Bounds on the magnetization curve of the spin-1/2 Heisenberg antiferromagnet on the square-octagon lattice with centred squares, J = (1, 3/4, 1)

Spins 1/2 sit on the infinite square-octagon lattice with centred squares. Its 2D cell has five sites (A1 to A4, B), and A3(0,−1) is A3 shifted by (0,−1) cells. Each cell's ten bonds form three symmetry classes:
class 1, J₁ = 1: A1–A2, A1–A4, A2–A3, A3–A4 (making squares)
class 2, J₂ = 3/4: A1–A3(0,−1), A2–A4(1,0) (making dimers)
class 3, J₃ = 1: A1–B, A2–B, A3–B, A4–B (spokes, making four-arm stars)
H = Σ J Sᵢ·Sⱼ − h Σ Sᶻᵢ counts each bond once, with ħ = 1. Bound the ground-state energy per site e at every h ≥ 0, and the field h* at which all spins become polarized.

Decimal bounds and ranges are rounded outwards (lower ends down, upper ends up), the cone's coefficient of sin²θ up and its highest h down. Gaps come from the rounded bounds.

Let c₁, c₂, c₃ be the mean of ⟨S·S⟩ over each class, and m that of ⟨Sᶻ⟩, which by site letter is m = (4/5)m(A) + (1/5)m(B). Then e = (4/5)c₁ + (3/10)c₂ + (4/5)c₃ − hm. A piece with total spin T has Tᶻ ≤ T, so any rising line under its levels, plotted against T, is an operator inequality in Tᶻ. Averaged over the piece's symmetry copies, it holds for these means in any state. S₁, S₂, … are a piece's spins as listed, and a sum of spins shares its letter with its quantum number.

The bond A1–A2 has levels −3/4, 1/4 at T = 0, 1, so c₁ ≥ max[−3/4, 2m(A) − 3/4].
The bond A1–A3(0,−1) likewise gives c₂ ≥ max[−3/4, 2m(A) − 3/4].
The bond A1–B likewise gives c₃ ≥ max[−3/4, m(A) + m(B) − 3/4].
(a) On the square pyramid {B, A1, A3, A2, A4}, K = S₂+S₃, L = S₄+S₅ and T = S₁+K+L give S₁·K + S₁·L + K·L = (1/2)T(T+1) − (1/2)L(L+1) − (1/2)K(K+1) − 3/8. Its lowest level for each T is −2, −1/2, 2 at T = 1/2, 3/2, 5/2, and Tᶻ averages to 4m(A) + m(B). So
  4c₁ + 4c₃ ≥ max[−2, 6m(A) + (3/2)m(B) − 11/4, 10m(A) + (5/2)m(B) − 17/4].
(b) On the 5-site piece {A1, A3(0,−1), B, A2, A4}, K = S₄+S₅, L = S₃+K, M = S₂+L and T = S₁+M give 3S₁·M + S₃·K = (3/2)T(T+1) − (3/2)M(M+1) + (1/2)L(L+1) − (1/2)K(K+1) − 3/2. Its lowest level for each T is −4, −4, 7/2 at T = 1/2, 3/2, 5/2, and Tᶻ averages to 4m(A) + m(B). So
  6c₁ + 3c₂ + 5c₃ ≥ max[−4, 30m(A) + (15/2)m(B) − 61/4].

Minimizing e under these, with c₁ ≤ 1/4, c₂ ≤ 1/4, c₃ ≤ 1/4, |m(A)| ≤ 1/2 and |m(B)| ≤ 1/2, gives a broken line:
h | optimal c₁, c₂, c₃ | optimal m(A), m(B) | e ≥
0 to 1/3 | 1/4, −7/12, −3/4 | 1/12, −1/12 | −23/40 − (1/20)h
1/3 to 13/12 | 1/12, −19/36, −7/12 | 1/9, 1/18 | −67/120 − (1/10)h
13/12 to 9/4 | −3/14, −17/28, −5/28 | 1/14, 1/2 | −139/280 − (11/70)h
9/4 to 13/4 | −1/8, −1/4, 0 | 1/4, 1/2 | −7/40 − (3/10)h
above 13/4 | 1/4, 1/4, 1/4 | 1/2, 1/2 | 19/40 − (1/2)h
As e is concave in h, and its slope is at least −1/2, only the corners need proof, each by a positive combination of the inequalities:
  h = 0: e = (1/10)c₃ + (1/5)(c₁ + c₃) + (1/10)(6c₁ + 3c₂ + 5c₃) ≥ −3/40 − 1/10 − 2/5 = −23/40
  h = 1/3: e = (1/10)(c₂ − 2m(A)) + (1/15)(c₃ − m(A) − m(B)) + (2/5)(c₁ + c₃) + (1/15)(6c₁ + 3c₂ + 5c₃) ≥ −3/40 − 1/20 − 1/5 − 4/15 = −71/120
  h = 13/12: e = (1/10)(c₂ − 2m(A)) + (1/15)(c₃ − m(A) − m(B)) + (1/20)(8c₁ + 8c₃ − 12m(A) − 3m(B)) + (1/15)(6c₁ + 3c₂ + 5c₃) ≥ −3/40 − 1/20 − 11/40 − 4/15 = −2/3
  h = 9/4: e = (3/20)(−m(B)) + (3/10)(c₂ − 2m(A)) + (1/10)(8c₁ + 8c₃ − 12m(A) − 3m(B)) ≥ −3/40 − 9/40 − 11/20 = −17/20
  h = 13/4: e = (3/20)(−m(B)) + (3/10)(c₂ − 2m(A)) + (1/10)(8c₁ + 8c₃ − 20m(A) − 5m(B)) ≥ −3/40 − 9/40 − 17/20 = −23/20

Trial states give upper bounds. In the cone state the spins have azimuth 0° at A1, 150° at A2, 0° at A3, 150° at A4, 255° at B, advancing by 180° and 180° per cell along the axes, and one polar angle θ. So e ≤ −0.2999 sin²θ + (19/40) cos²θ − (1/2)h cos θ, which is least at cos θ ≈ 0.3226 h, up to 1.
State 1 has each class-1 square at its lowest level with T = Tᶻ = 0, and the other spins up: c₁ = −1/2, c₂ = 0, c₃ = 0 and m = 1/10, so e ≤ −2/5 − (1/10)h.
State 2 has each class-1 square at its lowest level with T = Tᶻ = 1, shared equally by its sites, and the other spins up: c₁ = −1/4, c₂ = 1/16, c₃ = 1/8 and m = 3/10, so e ≤ −13/160 − (3/10)h.
State 3 has all spins up: c₁ = 1/4, c₂ = 1/4, c₃ = 1/4 and m = 1/2, so e ≤ 19/40 − (1/2)h.

The pieces are added one at a time below. Gaps are relative to 0.400, the size of the trial energy at h = 0. The last column is what the inequalities allow once e is at most the trial energy, before that is rounded.
h | e ≥ from bonds | with (a) | with (b) | e ≤ | gap | m over its saturated value
0 | −1.425 | −0.625 | −0.575 | −0.400 (state 1) | 44% | ≤ 0.40
0.5 | −1.425 | −0.675 | −0.609 | −0.450 (state 1) | 40% | ≤ 0.46
1 | −1.425 | −0.725 | −0.659 | −0.500 (state 1) | 40% | ≤ 0.56
1.5 | −1.425 | −0.775 | −0.733 | −0.550 (state 1) | 46% | ≤ 0.69
2 | −1.425 | −0.825 | −0.811 | −0.681 (state 2) | 33% | 0.10 to 0.75
2.5 | −1.425 | −0.925 | −0.925 | −0.831 (state 2) | 24% | 0.23 to 0.85
3 | −1.425 | −1.075 | −1.075 | −1.025 (cone) | 13% | 0.46 to 1.00

Above h = 13/4 the lower bound equals the polarized state's energy, so h* ≤ 13/4 = 3.25. The cone is lower than that state up to h = 3.099. Small tilts εu, with u = 1, −1, 1, −1, 0 on A1, A2, A3, A4, B and reversed with each step along the first or second axis, do better. As Σ(uᵢ − uⱼ)² is 16, 8 and 4 by class, they change a cell's energy by ε²/2 times hΣSᵢuᵢ² − ΣJSᵢSⱼ(uᵢ − uⱼ)² = 2h − 13/2, which is negative for h < 13/4. So h* = 13/4 exactly.